Barta's bound for the XXZ model on a polyhedron of 20 triangles and 4 quadrilaterals

For 16 spins 1/2, H = Σ (−SᵢˣSⱼˣ − SᵢʸSⱼʸ + 2 SᵢᶻSⱼᶻ) over 38 bonds: the path 1–2–…–16, 1–9, 1–15, 1–16, 2–4, 2–5, 3–7, 3–8, 3–9, 4–6, 4–7, 5–13, 5–16, 6–12, 6–13, 7–11, 8–10, 8–11, 9–15, 10–14, 10–15, 12–14, 13–16, 14–16. Bound the lowest energy E with total Sᶻ = 0, and the step from E to the lowest energy with Sᶻ = 1.

Bounds are rounded outwards (lower ones down, upper ones up) unless marked “about”, and the stars' minima are rounded down. Errors and the step's range come from the printed bounds.

Every exchange element is −1/2, though the graph has odd loops, so E ≥ min Hψ/ψ for any ψ > 0 on the 12,870 configurations with 8 spins down. If a counts antiparallel bonds, ψ = 1 has Hψ/ψ = 19 − 1.5a. As a is at most 28 and averages 38×2×8×8/(16×15) = 304/15, −23 ≤ E ≤ −11.400.

Take ψ = tᵃ with t = 1.3. Exchanging an antiparallel bond's spins adds −½t^(the change in a) to the diagonal energy. The worst configuration at each a:
a | configurations | down spins of the worst | Hψ/ψ
28 | 4 | {1,3,5,7,10,12,13,15} | −9 − ½(14t⁻² + 8t⁻³ + 6t⁻⁴) ≥ −16.014
26 | 216 | {1,3,4,5,8,10,12,14} | −7 − ½(8 + 4t⁻¹ + 7t⁻² + 4t⁻³ + 2t⁻⁵ + t⁻⁶) ≥ −15.893
25 | 272 | {1,3,4,5,10,11,12,14} | −6 − ½(4t + 8 + 6t⁻² + 4t⁻³ + 2t⁻⁵ + t⁻⁶) ≥ −15.659
24 | 840 | {1,2,6,7,8,10,13,14} | −5 − ½(12 + 12t⁻¹) ≥ −15.616
23 | 1432 | {1,2,6,7,9,10,12,13} | −4 − ½(t³ + 3t² + 2t + 6 + 3t⁻¹ + 6t⁻² + 2t⁻³) ≥ −15.318
22 | 1720 | {1,3,5,7,8,9,12,13} | −3 − ½(3t⁴ + 2t² + 4t + 2 + 2t⁻¹ + 6t⁻² + 2t⁻³ + t⁻⁴) ≥ −15.749
21 | 1872 | {1,2,6,7,8,9,12,13} | −2 − ½(3t³ + 7t² + 3 + 4t⁻¹ + 3t⁻² + t⁻³) ≥ −15.365
20 | 1806 | {1,3,5,6,8,9,12,13} | −1 − ½(3t⁴ + t³ + 5t² + 2t + 5 + 3t⁻¹ + t⁻²) ≥ −15.858
19 | 1592 | {1,2,3,6,8,9,12,13} | −½(2t⁴ + 3t³ + 6t² + 3t + 5) ≥ −15.672
18 | 1192 | {1,3,6,7,8,9,12,13} | 1 − ½(4t⁴ + 2t³ + 6t² + 4t + 2) ≥ −15.580
17 | 800 | {1,6,7,8,9,11,12,13} | 2 − ½(t⁵ + 3t⁴ + t³ + 8t² + 2t + 2) ≥ −14.300
16 | 482 | {5,6,8…13} | 3 − ½(4t⁴ + 4t³ + 8t²) ≥ −13.867
15 | 264 | {2…6,8,9,10} | 4 − ½(t⁶ + 4t⁴ + 3t³ + 4t² + t + 1 + t⁻²) ≥ −12.247
14 | 192 | {3,6,7,8,9,11,12,13} | 5 − ½(2t⁵ + 5t⁴ + 2t³ + 4t² + 1) ≥ −11.931
13 | 80 | {2…8,10} | 6 − ½(2t⁶ + t⁵ + 3t⁴ + t³ + 3t² + t + t⁻² + t⁻³) ≥ −9.775
12 | 74 | {2,3,4,5,7,8,10,11} | 7 − ½(2t⁶ + 8t⁴ + 2) ≥ −10.252
11 | 24 | {1,2,3,7…11} | 8 − ½(3t⁶ + 2t⁵ + 2t⁴ + 2t² + 2t) ≥ −8.800
10 | 8 | {2…8,11} | 9 − ½(3t⁶ + 4t⁴ + 2t³ + t²) ≥ −6.995
So E ≥ −16.014. Raising t worsens the row a = 20, and lowering it a = 28. Numerically, those values of a hold 3.2% and 1.8% of the true state's weight.

For comparison, a star of d bonds with Sᶻ = m has its lowest level at −Δ/4 − ½√((d+1)²/4 + (Δ² − 1)m²) if |m| ≤ (d − 1)/2, where Δ = 2 is the zz coupling. Its polarized states, at Δd/4, lie higher. H is half the sum of the stars of 4 and 5 bonds around every site, with the minima −0.5 − ½√(2.5² + 3×1.5²) and −0.5 − ½√(3² + 3×2²), so E ≥ ½(−4×2.303 − 12×2.792) = −21.358.

The eigenvector certifies −14.60429 ≤ E ≤ −14.60428. Barta's and Rayleigh's bounds, each optimized, with parameters counted after symmetry and errors relative to that upper end:
  tᵃ (1 parameter): −15.954 (9.2%) and −14.500 (0.71%)
  a factor per bond (7 parameters): −15.749 (7.8%) and −14.507 (0.67%)
  + pairs at distance 2 (15 parameters, 0.1 s): −15.428 (5.6%) and −14.573 (0.21%)
  + all pairs (18 parameters, 0.1 s): −15.333 (5.0%) and −14.575 (0.20%)
Rayleigh's best t is about 1.408, and at its unrounded value Barta's bound is about −19.4.

With 7 spins down, such functions give [−14.818, −14.011]. So by them alone the step lies between −14.818 + 14.575 = −0.243 and −14.011 + 15.333 = 1.322, which doesn't even show its sign. That sector's eigenvector certifies [−14.04207, −14.04206], and the two eigenvectors narrow the difference to [0.56221, 0.56223].